Magnetization steps of spins 1 on a 10-site fragment of the face-centred cubic lattice

All 10 sites have spin s = 1. H = Σ J Sᵢ·Sⱼ over 18 bonds:
J = 1 on 1–2, 1–3, 2–4, 2–5, 2–6, 2–7, 3–7, 4–5, 4–6, 4–8, 4–9, 5–7, 5–9, 6–7, 6–9, 7–9, 8–10, 9–10
Bound the lowest energy E(S) of each total spin. With M the total Sᶻ, which M are provably the ground state's in H − hM?

Bounds on E(S) are rounded outwards (lower ones down, upper ones up), and the largest ε is rounded up. Gaps, steps and percentages come from the printed numbers.

The polarized state has E(10) = 18×1 = 18. A magnon Σ uᵢS⁻ᵢ lowers this by ε if εuᵢ = Σⱼ J sⱼ(uᵢ − uⱼ). Here Σⱼ J sⱼ is 2 on {1,3,8,10}, 5 on {2,4,7,9} and 4 on {5,6}, which leads to ε(ε − 4)(ε² − 6ε + 4)(ε² − 8ε + 10)(ε² − 8ε + 14)(ε² − 10ε + 20) = 0. The largest ε is the top root of ε² − 10ε + 20, just under 7.2361. With each spin split into 2s spins 1/2, magnons are bosons whose hard cores and SᶻSᶻ repulsion (J > 0) only raise the energy, so E(10 − k) ≥ 18 − 7.2361k, and ε is the saturation field.

For S = 8, split H − (44/7)M into solvable pieces and their symmetry images, whose minima add up to a lower bound. S(A) sums the spins on the sites A, and a ⊗ b → c gives the sizes of two spins and of their sum. M′ is a piece's own M:
  (3/7) S₁·S₂ − (6/7)M′ is least at 1 ⊗ 1 → 1: (3/7)×(−1) − (6/7)×1 = −9/7; likewise S₃·S₇, S₄·S₈ and S₉·S₁₀
  S₁·S₃ − 2M′ is least at 1 ⊗ 1 → 1: −1 − 2×1 = −3; likewise S₈·S₁₀
  (2/7) S₂·S(1,5) − (6/7)M′ is least at 1 ⊗ 2 → 2: (2/7)×(−1) − (6/7)×2 = −2 [8 images]
  (5/28) S(2,4,5)² − (5/7)M′ is least at spin 1: (5/28)×2 − (5/7)×1 = −5/14; likewise S(2,4,6)², S(5,7,9)² and S(6,7,9)²
  (5/28) S(2,5,7)² − (5/7)M′ is least at spin 1: (5/28)×2 − (5/7)×1 = −5/14; likewise S(2,6,7)², S(4,5,9)² and S(4,6,9)²
  (2/7) S(2,9)·S(4,7) − (6/7)M′ is least at 2 ⊗ 2 → 2: (2/7)×(−3) − (6/7)×2 = −18/7
Bonds in several pieces get their full J: 3/7 + 2×2/7 = 1 on 1–2; 2×5/14 + 2/7 = 1 on 2–4, 2–5, 2–7 (and bonds equivalent by symmetry). The pieces' fields total 2 + 3×6/7 = 32/7 on 1, 3, 8, 10; 4×6/7 + 4×5/7 = 44/7 on 2, 4, 5, 6, 7, 9. The field missing on single spins costs at most 4×(12/7)×1 = 48/7. Subtract the squares' s(s+1) terms, 60/7. The sum is −4×9/7 − 2×3 − 8×2 − 4×5/14 − 4×5/14 − 18/7 − 48/7 − 60/7 = −48, so at M = S, E(S) ≥ −48 + (44/7)S.

A moment bound minimizes ⟨H⟩ requiring only ⟨O†O⟩ ≥ 0 for spin polynomials O of a given degree (at degree 3, scalars and vectors on connected sites), and that S² acts as S(S+1) in the moments used. From degree 2 it also uses two facts about a sector's lowest state: ⟨[H, Sᵢ·Sⱼ×Sₖ]⟩ = 0, and ⟨[O, [H, O]]⟩ ≥ 0 for O = Σ c Sᵢ·Sⱼ. At S = 8 the sizes are 13 (<0.1 s), 224 (0.2 s) and 1074 (2 s) moments. Certified bounds on E(S), with the pieces retuned for each S:
S | multiplets | magnons ≥ | pieces ≥ | degree 1 ≥ | degree 2 ≥ | degree 3 ≥ | trial ≤
9 | 9 | 10.763 | 10.000 | −1.217 | 10.703 | 10.763 | 10.764
8 | 45 | 3.527 | 2.285 | −6.609 | 4.368 | 4.478 | 4.482
7 | 155 | −3.709 | −3.750 | −11.160 | −1.023 | −0.870 | −0.854
6 | 405 | −10.945 | −9.429 | −14.920 | −5.488 | −5.296 | −5.258
5 | 837 | −18.181 | −12.924 | −17.942 | −9.052 | −8.816 | −8.755
4 | 1398 | −25.417 | −16.000 | −20.271 | −11.836 | −11.561 | −11.489
3 | 1890 | −32.653 | −19.000 | −21.943 | −13.918 | −13.610 | −13.525
2 | 2025 | −39.889 | −22.000 | −22.980 | −15.312 | −15.009 | −14.930
1 | 1585 | −47.125 | −22.000 | −23.394 | −15.959 | −15.752 | −15.691
0 | 603 | −54.361 | −22.000 | −22.932 | −15.927 | −15.803 | −15.779

Relative to the spectrum's width, about 18 + 15.779 = 33.779, the worst gaps to the trial energies are 114% for magnons (at S = 0), 21% for pieces (at S = 2), 35% for degree 1 (at S = 9), 1.2% for degree 2 (at S = 3) and 0.25% for degree 3 (at S = 3).

M = S is lowest wherever its trial energy − hS is below the lower bound − hS′ of every other spin S′. That proves these steps below saturation:
  M = 0 between h = 0 and −15.752 + 15.779 = 0.027
  M = 1 between h = −15.691 + 15.803 = 0.112 and −15.009 + 15.691 = 0.682
  M = 2 between h = −14.93 + 15.752 = 0.822 and −13.61 + 14.93 = 1.32
  M = 3 between h = −13.525 + 15.009 = 1.484 and −11.561 + 13.525 = 1.964
  M = 4 between h = −11.489 + 13.61 = 2.121 and −8.816 + 11.489 = 2.673
  M = 5 between h = −8.755 + 11.561 = 2.806 and −5.296 + 8.755 = 3.459
  M = 6 between h = −5.258 + 8.816 = 3.558 and −0.87 + 5.258 = 4.388
  M = 7 between h = −0.854 + 5.296 = 4.442 and 4.478 + 0.854 = 5.332
  M = 8 between h = 4.482 + 0.87 = 5.352 and 10.763 − 4.482 = 6.281
  M = 9 between h = 10.764 − 4.478 = 6.286 and 18 − 10.764 = 7.236
The widest of these, at 9/10 of the full M, spans 13% of the saturation field.